Choosing N-representability conditions beyond P, Q and G: 8 electrons in 7 orbitals of the anion CC1=N[CH-]1

The anion C₃H₄N⁻ (SMILES CC1=N[CH-]1, with its heavy atoms numbered from the left). Bond lengths in Å: C1–C2 1.50; C1–H6 1.10; C1–H7 1.09. We keep 8 electrons in 7 localized RHF/cc-pVDZ orbitals, and freeze the other 22. Filled in the mean field: 1 = σ(C1–C2), 2 = σ(C1–H7), 3 = σ(C1–H6), 4 = sp(N). Empty: 5 = σ*(C1–H6), 6 = σ*(C1–H7), 7 = σ*(C1–C2).

H = Σ h_pq E_pq + ½ Σ (pq|rs)(E_pq E_rs − δ_qr E_ps), where E_pq = a_p†a_q + b_p†b_q, and a and b annihilate up and down electrons. Our bounds are for this finite model, defined by these rounded integrals, with h_pq = h_qp, (pq|rs) = (qp|rs) = (rs|pq) and all others zero. Repulsion integrals under 12 were replaced by their mean field. All energies are in millihartree.
h11 = −3350, h22 = −3094, h33 = −3088, h44 = −2262, h55 = −2285, h66 = −2281, h77 = −2386, h12 = −144, h13 = −143, h14 = 7, h15 = −24, h16 = −24, h17 = −215, h23 = −142, h24 = −2, h25 = −27, h26 = −372, h27 = −58, h34 = −3, h35 = −375, h36 = −27, h37 = −58, h56 = 43, h57 = 45, h67 = 45
(11|11) = 709, (11|22) = 405, (11|33) = 404, (11|44) = 239, (11|55) = 418, (11|66) = 417, (11|77) = 642, (22|22) = 683, (22|33) = 403, (22|44) = 161, (22|55) = 417, (22|66) = 625, (22|77) = 408, (33|33) = 682, (33|44) = 159, (33|55) = 625, (33|66) = 415, (33|77) = 407, (44|44) = 748, (44|55) = 163, (44|66) = 164, (44|77) = 261, (55|55) = 624, (55|66) = 430, (55|77) = 422, (66|66) = 624, (66|77) = 421, (77|77) = 635
(12|12) = 17, (13|13) = 17, (15|15) = 19, (16|16) = 18, (17|17) = 150, (23|23) = 17, (25|25) = 20, (26|26) = 151, (27|27) = 18, (35|35) = 151, (36|36) = 20, (37|37) = 18, (56|56) = 22, (57|57) = 21, (67|67) = 21
(11|12) = 15, (11|13) = 15, (11|17) = −16, (11|25) = −14, (11|26) = 93, (11|27) = 29, (11|35) = 94, (11|36) = −14, (11|37) = 29, (11|56) = −25, (22|12) = 24, (22|15) = −14, (22|16) = 26, (22|17) = 84, (22|23) = 21, (22|35) = 93, (22|36) = 27, (22|57) = −24, (33|13) = 23, (33|15) = 26, (33|16) = −14, (33|17) = 84, (33|23) = 21, (33|25) = 28, (33|26) = 93, (33|67) = −23, (44|17) = −38, (44|26) = 15, (44|35) = 16, (55|13) = 15, (55|15) = 18, (55|17) = 94, (55|23) = 14, (55|25) = 20, (55|26) = 102, (55|67) = −18, (66|12) = 16, (66|16) = 18, (66|17) = 93, (66|23) = 14, (66|35) = 102, (66|36) = 20, (66|57) = −18, (77|17) = −20, (77|26) = 98, (77|27) = 22, (77|35) = 98, (77|37) = 22, (77|56) = −19
(12|16) = 15, (12|27) = 14, (12|67) = 15, (13|15) = 15, (13|37) = 14, (13|57) = 15, (15|37) = 13, (15|57) = 18, (16|27) = 13, (16|67) = 18, (17|26) = 38, (17|35) = 38, (23|25) = 16, (23|36) = 16, (23|56) = 15, (25|36) = 14, (25|56) = 18, (26|35) = 40, (27|67) = 16, (36|56) = 18, (37|57) = 17

How cheaply can we bound the energy E of the lowest singlet to within 0.2? The variational 2-RDM (two-electron reduced density matrix) lower bound, or bootstrap, is a semidefinite program. Its unknowns are the one- and two-body moments (expectation values), and it minimizes ⟨H⟩ under conditions that the true state meets. The moments that it finds, the minimizer, need not be those of any state. They can be taken real, and averaged over spin rotations. We start with the sum rules ⟨N⟩ = 8, ⟨E_pq N⟩ = 8⟨E_pq⟩ and ⟨S²⟩ = 0, and with ⟨O†O⟩ ≥ 0 for every O that removes two electrons (the P condition), adds two (Q) or moves one (G). At each step we try further conditions, going on to larger ones, up to a limit, if none gains much. We shortlist them by their results, and from that list keep the cheapest that meets the target, or else the cheapest that gains at least nine tenths as much as the best.

For orbital 1, say, α1 = a1†a1, β1 = b1†b1, α1′ = 1 − α1, n1 = E11, m1 = 2 − n1, and d1 projects on double occupation. A configuration lists the number of electrons in each orbital. The upper bound comes from a truncated configuration-interaction (CI) trial state, here multireference CISD (up to two electrons moved from 2222000, 2202200 or 2022020), at −13829.335. Its main configurations, with their weights rounded down, are 2222000 97.5%, 2202200 0.77%, 2022020 0.77%, 0222002 0.55%, 2112110 0.11%, 1122011 0.09%. We build several such states with the help of full CI, which is affordable here, and pick one with a small error. Full CI also guides the search, by showing how much is left to gain. Numbers are computed in floating point unless they are called proved. Proved bounds are rounded outwards. Unproved energies and gains can be off by 1 in their last digit, as we round them so that they add up. Working uses the printed numbers, an expectation value given without working uses the unrounded moments, and a 0 may be a small number rounded.

Step 1. P, Q and G give −13832.580, which leaves a gap of 3.245. We show a few of the moments, rounded, in units of 10⁻⁴. We mostly pick ones that differ a lot from the trial state's, or that a test below depends on.
moment | meaning | trial state | minimizer
d7 | σ*(C1–C2) doubly occupied | 59 | 70
m1m2 | holes in σ(C1–C2) times holes in σ(C1–H7) | 13 | 42
m2n6 | holes in σ(C1–H7) times electrons in σ*(C1–H7) | 339 | 382
m3n5 | holes in σ(C1–H6) times electrons in σ*(C1–H6) | 339 | 383
n5n6 | electrons in σ*(C1–H6) times electrons in σ*(C1–H7) | 15 | 54
E62² | a pair from σ(C1–H7) to σ*(C1–H7) | −1768 | −1884
E71² | a pair from σ(C1–C2) to σ*(C1–C2) | −1501 | −1622
Against the trial state, the minimizer changes the terms of H that move no electrons by +3.80. Among the others, it saves most on moving a pair from σ(C1–C2) to σ*(C1–C2) (−1.81), then a pair from σ(C1–H7) to σ*(C1–H7) (−1.75), then a pair from σ(C1–H6) to σ*(C1–H6) (−1.75).
With K = n5 + n6 + n7 electrons excited, ⟨K(K − 1)⟩/⟨K⟩ would be 1 for double excitations alone. It is 1.03 in the trial state and 1.40 in the minimizer, whose excitations come in larger bunches.

To find the numbered tests, we scan thousands of simple inequalities at the minimizer, and pick a few that it breaks, favouring short ones with a large estimated gain.

Erdahl's T1 condition is ⟨O†O + OO†⟩ ≥ 0 for any sum O of products of three annihilators. The three-body terms cancel.
(1) This tests the amplitude for moving two electrons from σ(C1–H7) and σ*(C1–H6) to σ(C1–H6) and σ*(C1–H7) with the T1 operators u = a2b3a6, v = a3b3a5 and w = a2b2a5, writing (u,v) for ⟨u†v + vu†⟩.
(u,u) = ⟨α2β3α6 + α2′β3′α6′⟩ = ⟨α6 + α2′β3′ − α2′α6 − β3′α6⟩ = 99 + 12 − 98 − 13 = 0
(v,v) = ⟨α3β3α5 + α3′β3′α5′⟩ = ⟨α5 + α3′β3′ − α3′α5 − β3′α5⟩ = 99 + 93 − 98 − 93 = 1
(w,w) = ⟨α2β2α5 + α2′β2′α5′⟩ = ⟨α5 + α2′β2′ − α2′α5 − β2′α5⟩ = 99 + 93 − 11 − 13 = 168
(u,v) = ⟨a2†a6†a5a3⟩ = 0
(u,w) = ⟨a6†b3†b2a5⟩ = −26
(v,w) = ⟨a3†b3†b2a2⟩ = 27
For O = 4u − 3v + w, (O,O) = 16(0) + 9(1) + 168 − 24(0) + 8(−26) − 6(27) = −193, which is impossible. The trial state gives 48.

T2 is like T1, but for products of a creator followed by two annihilators.
(2) This tests the amplitude for moving two electrons from σ(C1–C2) and σ*(C1–H6) to σ(C1–H6) and σ*(C1–C2) with the T2 operators u = b7†a1a7, v = b7†a3a5 and w = b5†a3a7.
(u,u) = ⟨α1α7β7′ + α1′α7′β7⟩ = ⟨α7 − α1′α7 + α1′β7 − α7β7⟩ = 75 − 74 + 70 − 70 = 1
(v,v) = ⟨α3α5β7′ + α3′α5′β7⟩ = ⟨α5 − α3′α5 + α3′β7 − α5β7⟩ = 99 − 98 + 10 − 10 = 1
(w,w) = ⟨α3β5′α7 + α3′β5α7′⟩ = ⟨α7 + α3′β5 − α3′α7 − β5α7⟩ = 75 + 93 − 8 − 10 = 150
(u,v) = ⟨a1†a7†a5a3⟩ = 0
(u,w) = ⟨−a3†b7†b5a1⟩ = 23
(v,w) = ⟨−a7†b7†b5a5⟩ = −23
For O = 4u − 3v − w, (O,O) = 16(1) + 9(1) + 150 − 24(0) − 8(23) + 6(−23) = −147, which is impossible. The trial state gives 63.

Braces limit O to some orbitals. Three sets in braces give the orbitals for each of O's three factors. We can ask that a few orbitals have a positive reduced density matrix, with only the electron numbers and spins that the other orbitals can complete. Its higher moments are new unknowns, shared with any other condition on those orbitals.
A condition's cost is its number of Lagrange multipliers: one for an equation or inequality, and r(r + 1)/2 for each spin block with r rows, which makes 3724 for P, Q and G. Its least eigenvalue is that of its matrix at the current minimizer, in the moments' units, with a row for each distinct product of operators. Its gain is the rise in the bound when we add it and solve again. A density matrix has a row for each allowed state. Higher moments are chosen to make the least eigenvalue as large as possible, even where kept conditions share them.
To search for good orbitals for a type of condition, we estimate the gains of many choices, solve with up to three of the most promising, and list the best. Other candidates may just take the orbitals of a numbered test. In all we solve with 9 conditions, and list 4.
condition | cost | least eigenvalue | gain
(2) with any coefficients | 6 | −5.8 | 0.320
density matrix of {1,3,7} | 105 | −0.41 | 0.152
T2 on {5,7}†{1,3}{5,7} | 172 | −8.4 | 0.428
T1 on {2,3,5,6} | 220 | −12 | 0.844
We keep T1 on {2,3,5,6}, and the gap falls to 2.401.

Step 2.
moment | meaning | trial state | minimizer
d7 | σ*(C1–C2) doubly occupied | 59 | 70
m1n7 | holes in σ(C1–C2) times electrons in σ*(C1–C2) | 248 | 288
n5n7 | electrons in σ*(C1–H6) times electrons in σ*(C1–C2) | 12 | 43
n6n7 | electrons in σ*(C1–H7) times electrons in σ*(C1–C2) | 12 | 43
E71² | a pair from σ(C1–C2) to σ*(C1–C2) | −1501 | −1621
⟨K(K − 1)⟩/⟨K⟩ is 1.36, against 1.03 in the trial state.

(3) This tests the amplitude for moving two electrons from σ(C1–C2) and σ*(C1–H6) to σ(C1–H6) and σ*(C1–C2) with the T2 operators u = b7†a1a7, v = b7†a3a5 and w = b5†a3a7.
(u,u) = ⟨α1α7β7′ + α1′α7′β7⟩ = ⟨α7 − α1′α7 + α1′β7 − α7β7⟩ = 75 − 74 + 70 − 70 = 1
(v,v) = ⟨α3α5β7′ + α3′α5′β7⟩ = ⟨α5 − α3′α5 + α3′β7 − α5β7⟩ = 97 − 94 + 12 − 12 = 3
(w,w) = ⟨α3β5′α7 + α3′β5α7′⟩ = ⟨α7 + α3′β5 − α3′α7 − β5α7⟩ = 75 + 89 − 10 − 12 = 142
(u,v) = ⟨a1†a7†a5a3⟩ = 0
(u,w) = ⟨−a3†b7†b5a1⟩ = 23
(v,w) = ⟨−a7†b7†b5a5⟩ = −22
For O = 4u − 2v − w, (O,O) = 16(1) + 4(3) + 142 − 16(0) − 8(23) + 4(−22) = −102, which is impossible. The trial state gives 57. Mixing in 102/159 ≈ 64% of the trial state would repair it, so alone it can close at most that much of the gap.

(4) This tests the amplitude for moving a pair from σ(C1–C2) to σ(C1–H7) with the T1 operators u = a1b1a7, v = a2b2a7 and w = a3b3a7.
(u,u) = ⟨α1β1α7 + α1′β1′α7′⟩ = ⟨α7 + α1′β1′ − α1′α7 − β1′α7⟩ = 75 + 70 − 74 − 70 = 1
(v,v) = ⟨α2β2α7 + α2′β2′α7′⟩ = ⟨α7 + α2′β2′ − α2′α7 − β2′α7⟩ = 75 + 87 − 10 − 12 = 140
(w,w) = ⟨α3β3α7 + α3′β3′α7′⟩ = ⟨α7 + α3′β3′ − α3′α7 − β3′α7⟩ = 75 + 87 − 10 − 12 = 140
(u,v) = ⟨a2†b2†b1a1⟩ = 22
(u,w) = ⟨a3†b3†b1a1⟩ = 22
(v,w) = ⟨a3†b3†b2a2⟩ = 14
For O = 9u − v − w, (O,O) = 81(1) + 140 + 140 − 18(22) − 18(22) + 2(14) = −403, which is impossible. The trial state gives 47.

We solve with 14 conditions, and list 8.
condition | cost | least eigenvalue | gain
(3) alone | 1 | – | 0.212
(3) with any coefficients | 6 | −4.9 | 0.222
(4) with any coefficients | 6 | −5.0 | 0.159
density matrix of {2,7} | 15 | −0.50 | 0.003
T1 on {1,3,7} | 37 | −2.6 | 0.070
T1 on {7}{1,2,3}{1,2,3} | 51 | −5.1 | 0.168
T2 on {5,7}†{1,3}{5,7} | 172 | −7.9 | 0.339
T1 on {1,3,5,7} | 220 | −8.6 | 0.548
We keep T1 on {1,3,5,7}, and the gap falls to 1.853.

Step 3.
moment | meaning | trial state | minimizer
d7 | σ*(C1–C2) doubly occupied | 59 | 67
m1n7 | holes in σ(C1–C2) times electrons in σ*(C1–C2) | 248 | 277
m2n7 | holes in σ(C1–H7) times electrons in σ*(C1–C2) | 14 | 52
n6n7 | electrons in σ*(C1–H7) times electrons in σ*(C1–C2) | 12 | 49
E71² | a pair from σ(C1–C2) to σ*(C1–C2) | −1501 | −1589
⟨K(K − 1)⟩/⟨K⟩ is 1.39, against 1.03 in the trial state.

(5) This tests the amplitude for moving two electrons from σ(C1–C2) and σ*(C1–H7) to σ(C1–H7) and σ*(C1–C2) with the T2 operators u = b7†a1a7, v = b7†a2a6, w = b5†a1a5 and x = b6†a2a7.
(u,u) = ⟨α1α7β7′ + α1′α7′β7⟩ = ⟨α7 − α1′α7 + α1′β7 − α7β7⟩ = 74 − 72 + 67 − 67 = 2
(v,v) = ⟨α2α6β7′ + α2′α6′β7⟩ = ⟨α6 − α2′α6 + α2′β7 − α6β7⟩ = 98 − 94 + 14 − 14 = 4
(w,w) = ⟨α1α5β5′ + α1′α5′β5⟩ = ⟨α5 − α1′α5 + α1′β5 − α5β5⟩ = 95 − 9 + 11 − 84 = 13
(x,x) = ⟨α2β6′α7 + α2′β6α7′⟩ = ⟨α7 + α2′β6 − α2′α7 − β6α7⟩ = 74 + 89 − 12 − 14 = 137
(u,v) = ⟨a1†a7†a6a2⟩ = 0
(u,w) = ⟨−a5†b7†b5a7⟩ = −5
(u,x) = ⟨−a2†b7†b6a1⟩ = 21
(v,w) = 0
(v,x) = ⟨−a7†b7†b6a6⟩ = −23
(w,x) = 0
For O = 5u − 3v + 2w − x, (O,O) = 25(2) + 9(4) + 4(13) + 137 − 30(0) + 20(−5) − 10(21) − 12(0) + 6(−23) − 4(0) = −173, which is impossible. The trial state gives 50. So alone it can close at most 173/223 ≈ 78% of the gap.

(6) This tests the amplitude for moving two electrons from σ(C1–C2) and σ*(C1–H7) to σ(C1–H7) and σ*(C1–C2) with the T1 operators u = a1a7b7, v = a2a6b7, w = a1a6b6 and x = a2b6a7.
(u,u) = ⟨α1α7β7 + α1′α7′β7′⟩ = ⟨α1′ − α1′α7 − α1′β7 + α7β7⟩ = 74 − 72 − 67 + 67 = 2
(v,v) = ⟨α2α6β7 + α2′α6′β7′⟩ = ⟨α2′ − α2′α6 − α2′β7 + α6β7⟩ = 97 − 94 − 14 + 14 = 3
(w,w) = ⟨α1α6β6 + α1′α6′β6′⟩ = ⟨α1′ − α1′α6 − α1′β6 + α6β6⟩ = 74 − 12 − 14 + 89 = 137
(x,x) = ⟨α2β6α7 + α2′β6′α7′⟩ = ⟨α2′ − α2′β6 − α2′α7 + β6α7⟩ = 97 − 89 − 12 + 14 = 10
(u,v) = ⟨a1†a7†a6a2⟩ = 0
(u,w) = ⟨a7†b7†b6a6⟩ = 23
(u,x) = ⟨−a1†b7†b6a2⟩ = 3
(v,w) = ⟨a2†b7†b6a1⟩ = −21
(v,x) = ⟨−a6†b7†b6a7⟩ = −3
(w,x) = ⟨−a2†a7†a6a1⟩ = 35
For O = 2u − 2v − w + x, (O,O) = 4(2) + 4(3) + 137 + 10 − 8(0) − 4(23) + 4(3) + 4(−21) − 4(−3) − 2(35) = −55, which is impossible. The trial state gives 33.

We solve with 10 conditions, and list 5.
condition | cost | least eigenvalue | gain
(5) alone | 1 | – | 0.277
T1 on {1,2}{6,7}{6,7} | 39 | −6.8 | 0.346
density matrix of {1,5,6} | 105 | −0.78 | 0.098
T2 on {5,7}†{1,3}{5,7} | 172 | −0.54 | 0.005
T1 on {1,2,6,7} | 220 | −9.1 | 0.565
The last addition has cut the gain of T2 on {5,7}†{1,3}{5,7} from 0.339 to 0.005. We keep T1 on {1,2,6,7}, and the gap falls to 1.288.

Step 4.
moment | meaning | trial state | minimizer
m2n5 | holes in σ(C1–H7) times electrons in σ*(C1–H6) | 19 | 52
m3n5 | holes in σ(C1–H6) times electrons in σ*(C1–H6) | 339 | 357
m3n6 | holes in σ(C1–H6) times electrons in σ*(C1–H7) | 19 | 51
n5n6 | electrons in σ*(C1–H6) times electrons in σ*(C1–H7) | 15 | 51
E71² | a pair from σ(C1–C2) to σ*(C1–C2) | −1501 | −1548
Against the trial state, the minimizer changes the terms of H that move no electrons by +2.70. Among the others, it saves most on moving a pair from σ(C1–C2) to σ*(C1–C2) (−0.70), then a pair from σ(C1–H6) to σ*(C1–H6) (−0.59), then a pair from σ(C1–H7) to σ*(C1–H7) (−0.59).
⟨K(K − 1)⟩/⟨K⟩ is 1.36, against 1.03 in the trial state.

(7) This tests the amplitude for moving two electrons from σ(C1–H7) and σ*(C1–H7) to σ(C1–C2) and σ*(C1–C2) with the T1 operators u = a2a3b6, v = a3b3a5, w = a1a3b7 and x = b1a3a7.
(u,u) = ⟨α2α3β6 + α2′α3′β6′⟩ = ⟨β6 + α2′α3′ − α2′β6 − α3′β6⟩ = 97 + 8 − 86 − 14 = 5
(v,v) = ⟨α3β3α5 + α3′β3′α5′⟩ = ⟨α5 + α3′β3′ − α3′α5 − β3′α5⟩ = 97 + 85 − 92 − 87 = 3
(w,w) = ⟨α1α3β7 + α1′α3′β7′⟩ = ⟨β7 + α1′α3′ − α1′β7 − α3′β7⟩ = 73 + 8 − 64 − 12 = 5
(x,x) = ⟨β1α3α7 + β1′α3′α7′⟩ = ⟨α7 + β1′α3′ − β1′α7 − α3′α7⟩ = 73 + 13 − 64 − 9 = 13
(u,v) = ⟨a2†b6†b3a5⟩ = −3
(u,w) = ⟨a1†b7†b6a2⟩ = −4
(u,x) = ⟨−a7†b1†b6a2⟩ = 2
(v,w) = ⟨a1†b7†b3a5⟩ = −3
(v,x) = ⟨−a7†b1†b3a5⟩ = 4
(w,x) = ⟨−a1†b7†b1a7⟩ = −5
For O = 4u + 4v + 3w − x, (O,O) = 16(5) + 16(3) + 9(5) + 13 + 32(−3) + 24(−4) − 8(2) + 24(−3) − 8(4) − 6(−5) = −96, which is impossible. The trial state gives 62. So alone it can close at most 96/158 ≈ 61% of the gap.

T2′ extends T2 by letting each of its two squares add its own single annihilators, on any of the same orbitals, to O. Doublet or quartet limits O to that spin. Three-positivity is ⟨O†O⟩ ≥ 0 for every O with terms of degree one and three, with the three-body moments as new unknowns.
We solve with 36 conditions, and list 12. From a long list like this one we also drop some at random, but never the best of all.
condition | cost | least eigenvalue | gain
(7) alone | 1 | – | 0.050
T1 on {1,2}{6,7}{6,7} | 39 | 0.09 | 0.000
quartet T1 on {1,2,3,5,6,7} | 210 | −4.4 | 0.130
T2′ on {1,5,6} | 606 | −6.5 | 0.047
T2 on {1,5,6,7}†{2,3}{5,6} | 664 | −4.7 | 0.064
T1 on {1,2,3,5,6} | 875 | −8.3 | 0.226
three-positivity on {1,5,6} | 1094 | −3.8 | 0.053
T2 on {1,2,3}†{1,2,3}{5,6,7} | 1863 | −6.1 | 0.292
T1 on {1,2,5,6}{1,3,5,6,7}{2,3,5,6,7} | 2556 | −12 | 0.751
T1 on {1,2,3,5,6,7} | 2695 | −12 | 0.803
T2′ on {1,2,3,5} | 2928 | −9.4 | 0.169
T2′ on {1,2,3,5,6}†{5,6}{1,2,3,5,6} | 4725 | −13 | 0.334
We keep T1 on {1,2,5,6}{1,3,5,6,7}{2,3,5,6,7}, and the gap falls to 0.537.

Step 5.
moment | meaning | trial state | minimizer
m1m2 | holes in σ(C1–C2) times holes in σ(C1–H7) | 13 | 26
m1n5 | holes in σ(C1–C2) times electrons in σ*(C1–H6) | 15 | 28
n5n6 | electrons in σ*(C1–H6) times electrons in σ*(C1–H7) | 15 | 28
E71² | a pair from σ(C1–C2) to σ*(C1–C2) | −1501 | −1528
E62E53 | electrons from σ(C1–H7) to σ*(C1–H7) and from σ(C1–H6) to σ*(C1–H6) | −537 | −575

We solve with 9 conditions, and list 7.
condition | cost | least eigenvalue | gain
density matrices of {1,3,6}, {2,3,7}, {2,5,7} and {3,6,7} | 420 | −0.25 | 0.061
quartet T1 | 630 | 0 | 0.000
T1 on {1,2,3,5,7} | 875 | −0.61 | 0.007
T1 on {1,2,3,5,6,7} | 2695 | −1.1 | 0.052
all of T1 | 6958 | −1.1 | 0.052
T2′ on {1,2,3,5,6} | 10455 | −5.9 | 0.150
T2′ on {1,2,3,5,6}†{1,2,3}{1,3,5,6,7} | 11983 | −6.0 | 0.203
We keep T2′ on {1,2,3,5,6}†{1,2,3}{1,3,5,6,7}, and the gap falls to 0.334.

Step 6.
moment | meaning | trial state | minimizer
m1 | holes in σ(C1–C2) | 136 | 139
n5 | electrons in σ*(C1–H6) | 183 | 186
n7 | electrons in σ*(C1–C2) | 136 | 139
E71² | a pair from σ(C1–C2) to σ*(C1–C2) | −1501 | −1514
E62E53 | electrons from σ(C1–H7) to σ*(C1–H7) and from σ(C1–H6) to σ*(C1–H6) | −537 | −562

condition | cost | least eigenvalue | gain
quartet T1 | 630 | 0.03 | 0.000
density matrices of {1,2,3,4} and {1,2,3,5} | 1804 | −0.01 | 0.011
all of T1 | 6958 | −0.48 | 0.022
T2′ on {1,2,3,5,6} | 10455 | −0.18 | 0.004
T2 on {1,2,3,5,6,7} | 27531 | −2.8 | 0.211
T2 on {2,4,5,6,7}†{2,4,5,6,7}{1,2,3,5,6,7} | 29360 | −0.55 | 0.010
all of T2′ | 74781 | −5.0 | 0.251
We keep T2 on {1,2,3,5,6,7}, and the gap falls to 0.123.

These six additions cost 42730, and meet the target. Leaving out each addition in turn would lose 0.000, 0.000, 0.000, 0.001, 0.000 and 0.211. So T2′ on {1,2,3,5,6}†{1,2,3}{1,3,5,6,7}, the costliest that the target can spare, could now be dropped, which would save 11983 and leave a gap of 0.123. For comparison, P, Q and G would leave 0.485 with all of T1 at a cost of 6958, or 0.083 with all of T2′ at a cost of 74781.

For the conditions that we kept, the Lagrange multipliers write H as a constant plus terms with nonnegative expectation values (a sum-of-squares certificate, too long to print). Rounding them and the trial state, checking in exact arithmetic and rounding the result outwards proves −13829.459 ≤ E ≤ −13829.334.
Evaluating the certificate in the trial state shows where the remaining gap is, rounded so as to add up: 0.002 in P, 0.013 in Q, 0.027 in G, 0.002 in T1 on {1,2,5,6}{1,3,5,6,7}{2,3,5,6,7} and 0.079 in T2 on {1,2,3,5,6,7}. The other conditions have under 0.001 each. Full CI gives −13829.392, so 0.057 of the gap is the trial state's own error.